Ground state of a quantum graph with one independent loop and two Dirichlet ends

The wires are BE, CD, CF, DG, DJ, EO, JO of length 1; AB, BC, EH, HI, HJ of length 2. On each, the Hamiltonian is −d²/dx². At an end marked O, ψ = 0. At the vertices A to J, ψ is continuous and its outgoing slopes add up to zero. Bound the lowest level λ₁.

Bounds are rounded outwards (lower ones down, upper ones up), and the tabulated energies are rounded up. Gaps come from the printed bounds.

The total length is 17, and cutting AB, CF, DG or HI would isolate a part from O, so rearrangement onto an interval with one free end gives λ₁ ≥ π²/1156 ≥ 0.00853.

The torsion function w solves −w″ = 1. Its vertex values, named after the vertices, obey Σ(own − neighbour's)/ℓ = Σℓ/2, summed over a vertex's wires, of lengths ℓ:

A − B = 2
−A + 4B − C − 2E = 5
−B + 5C − 2D − 2F = 4
−2C + 6D − 2G − 2J = 3
−2B + 5E − H = 4
−2C + 2F = 1
−2D + 2G = 1
−E + 3H − I − J = 6
−H + I = 2
−2D − H + 5J = 4

So (A, B, C, D, E, F, G, H, I, J) = (542, 466, 516, 446, 308, 535, 465, 456, 532, 300)/38.

wire | ℓ | w, with x from the first end | maximum | ∫w | ∫w²
AB | 2 | 271/19 − x²/2 | 271/19 at A | 27.19 | 370.44
BC | 2 | 233/19 + 63x/38 − x²/2 | 13.64 at x = 63/38 | 26.51 | 351.69
BE | 1 | 233/19 − 139x/38 − x²/2 | 233/19 at B | 10.27 | 106.86
CD | 1 | 258/19 − 51x/38 − x²/2 | 258/19 at C | 12.74 | 162.62
CF | 1 | 258/19 + x − x²/2 | 535/38 at F | 13.91 | 193.57
DG | 1 | 223/19 + x − x²/2 | 465/38 at G | 12.07 | 145.71
DJ | 1 | 223/19 − 127x/38 − x²/2 | 223/19 at D | 9.90 | 99.22
EH | 2 | 154/19 + 56x/19 − x²/2 | 12 at H | 20.77 | 218.31
HI | 2 | 12 + 2x − x²/2 | 14 at I | 80/3 | 356.27
HJ | 2 | 12 − 20x/19 − x²/2 | 12 at H | 20.56 | 214.24
EO | 1 | 154/19 − 289x/38 − x²/2 | 154/19 at E | 4.14 | 22.58
JO | 1 | 150/19 − 281x/38 − x²/2 | 150/19 at J | 4.03 | 21.44

For a positive function, the least value of −w″/w is a lower bound (Barta), so λ₁ ≥ 1/max w ≥ 0.07011. As a trial state, w gives λ₁ ≤ ∫w/∫w² ≈ 188.76/2263.0, at most 0.08342.

A bound on λ₂ comes from the trace of the Green function. Between vertices it is the inverse R of the conductance matrix, and 38R has the lower triangle

A: 129
B: 53 53
C: 33 33 65
D: 23 23 43 53
E: 25 25 17 13 29
F: 33 33 65 43 17 103
G: 23 23 43 53 13 43 91
H: 19 19 19 19 19 19 19 57
I: 19 19 19 19 19 19 19 57 133
J: 13 13 21 25 9 21 25 19 19 29

Setting ψ = 0 at all vertices lowers no level, and reduces Σ1/λₙ by T = Σℓ(Rᵤᵤ + Rᵤᵥ + Rᵥᵥ)/3 = (470 + 302 + 107 + 161 + 233 + 197 + 107 + 210 + 494 + 210 + 29 + 29)/114 = 2549/114. It leaves the lowest levels π²/4 and π²/4. So 1/λ₁ ≤ T + 4/π², or λ₁ ≥ 0.04392, and 1/λ₂ ≤ T + 8/π² − 1/0.08342, or λ₂ ≥ 0.0894. That barely clears 0.08342.

Grounding one more vertex (ψ = 0 there) gives a lowest level of at most λ₂. The new torsion function peaks at 11.90 for A, 9.604 for B, 10.03 for C, 9.792 for D, 9.328 for E, 11.40 for F, 11.45 for G, 195/19 for H, 233/19 for I and 311/29 for J. With E grounded it has A = 211/29, B = 153/29, C = 256/29, D = 235/29, F = 541/58, G = 499/58, H = 194/29, I = 252/29, J = 156/29 and peaks at F, so Barta gives λ₂ ≥ 0.107.

With more digits, the energy of w is 188.759/2262.97 ≈ 0.083412, and its variance is 17/2262.97 − 0.083412² ≈ 0.0005547. Temple's bound is 0.083412 − 0.0005547/(0.107 − 0.083412), so λ₁ ≥ 0.05989, no better than Barta's 0.07011. Each further step solves −v″ = w and replaces w by v. The table gives its energy and variance, and Temple's bound both with λ₂ ≥ 0.107 and with λ₂ ≥ 0.215, which an exact count of levels proves.

step | upper | variance | lower, with 0.107 | with 0.215 | smaller gap/upper | time so far
1 | 0.083413 | 0.0005547 | 0.05989 | 0.07919 | 5.1% | <1 ms
2 | 0.0830983 | 2.734×10⁻⁶ | 0.082983 | 0.083077 | 0.026% | 2 ms
3 | 0.0830893 | 1.75×10⁻⁷ | 0.0830819 | 0.0830879 | 0.0017% | 4 ms
4 | 0.083088233 | 2.3×10⁻⁸ | 0.08308727 | 0.08308805 | 0.00022% | 5 ms